Effective mass along ∇z from the ground state's density, in a tetragonal lattice with space group P4₂/mmc

In the infinite continuum, H = −∇² + (∇²√ρ)/√ρ has ground state √ρ, where

ρ = 1 − 0.2 C₁ − 0.4 C₂ − 0.25 C₃
C₁ = cos x + cos y
C₂ = cos x cos y
C₃ = cos x cos z − cos y cos z

The coordinates are the phases of the reciprocal basis vectors, in which ∇² = ∂x² + ∂y² + 1.5∂z². For small k along ∇z the lowest band is φ|k|². Bound φ = m/m*, which is also a mean-field condensate's superfluid fraction at this density.

Bounds are rounded outwards (lower ones down, upper ones up). Percentages come from the printed numbers.

For periodic u, the state √ρ exp(iκ(z + u)) has energy κ²J, where J = ⟨ρ|∇(z + u)|²⟩ is a mean over the cell. The best u is exact to order κ², so φ = min J/1.5. Subdividing the cell proves 0.19 ≤ ρ ≤ 1.91, so φ ≥ 0.19. By Cauchy–Schwarz, any conserved current also gives a lower bound. A uniform one gives φ ≥ 1/⟨1/ρ⟩ ≥ 0.83, and straight streamlines (Leggett) the mean of each line's harmonic mean, φ ≥ 0.97. At fixed z, ρ averages to 1, so no u(z) improves on φ ≤ 1.

Any u has a residual r = ∇·ρ∇(z + u), and correcting it would lower J by exactly ⟨r (−∇·ρ∇)⁻¹ r⟩. Replacing ρ there by its extremes puts the minimum between J − R/0.19 and J − R/1.91, where R = ⟨r (−∇²)⁻¹ r⟩. These six waves are needed, with −∇²f = tf:

wave | t | mean square
f₁ = cos x sin z − cos y sin z | 2.5 | 1/2
f₂ = cos 2x sin z − cos 2y sin z | 5.5 | 1/2
f₃ = sin 2z | 6 | 1/2
f₄ = cos 2x cos y sin z − cos x cos 2y sin z | 6.5 | 1/4
f₅ = cos x cos y sin 2z | 8 | 1/8
f₆ = cos 2x sin 2z + cos 2y sin 2z | 10 | 1/2

∇z·∇C₁ = 0, ∇z·∇C₂ = 0 and ∇z·∇C₃ = −1.5 f₁. So u = 0 has r = 0.375 f₁ and R = 0.375²×(1/2)/2.5 ≈ 0.02813, giving 0.901 ≤ φ ≤ 0.991, which gains nothing from below. Next vary u in f₁.

−∇·(C₁∇f₁) = (7/4) f₂
−∇·(C₂∇f₁) = −(3/4) f₁ + (7/4) f₄
−∇·(C₃∇f₁) = (3/2) f₃ − 4 f₅ + (5/4) f₆

With coefficient c₁, J = 1.5 − 0.375 c₁ + 1.4 c₁². Near its minimum, u = 0.13 f₁ has J ≈ 1.47491 and
r = 0.011 f₁ + 0.0455 f₂ + 0.04875 f₃ + 0.091 f₄ − 0.13 f₅ + 0.040625 f₆.
Then R ≈ 0.001076 (its largest parts being 30% from f₄, 25% from f₅ and 18% from f₃), so 0.9794 ≤ φ ≤ 0.9829. The best u has the symmetry of ∇z·∇ρ, and all such waves up to a cutoff give:

symmetrized waves in u | J/1.5 ≤ | φ ≥ | φ ≤ | width/(1 − φ) | time
1 with t ≤ 2.5 | 0.9833 | 0.9793 | 0.9829 | 21% | 5 ms
3 with t ≤ 6 | 0.9830 | 0.9803 | 0.9828 | 14% | 0.7 ms
7 with t ≤ 10 | 0.98257 | 0.98231 | 0.98255 | 1.4% | 0.7 ms
17 with t ≤ 17.5 | 0.982514 | 0.982489 | 0.982512 | 0.13% | 0.9 ms
39 with t ≤ 30.5 | 0.9825080 | 0.9825068 | 0.9825079 | 0.0063% | 5 ms
87 with t ≤ 53.5 | 0.98250769 | 0.98250762 | 0.98250769 | 0.00040% | 2 ms

So 1.01780373 ≤ m*/m ≤ 1.01780382. Second order in ρ − 1 gives 1 − 0.02813/1.5, which is provably too low, by about 7.2% of 1 − φ. Along ∇x, φ lies in [0.9453, 0.9454], so that direction is heavier.

Changing the modulation gives:

ρ | second order | certified φ
1 − 0.1 C₁ − 0.2 C₂ − 0.125 C₃ | 0.9953 | [0.9955, 0.9956]
1 + 0.1 C₁ + 0.2 C₂ + 0.125 C₃ | 0.9953 | [0.9949, 0.9950]
1 − 0.4 C₂ − 0.25 C₃ | 0.9813 | [0.9827, 0.9828]
1 − 0.2 C₁ − 0.25 C₃ | 0.9813 | [0.9805, 0.9806]
1 − 0.2 C₁ − 0.4 C₂ | 1 | 1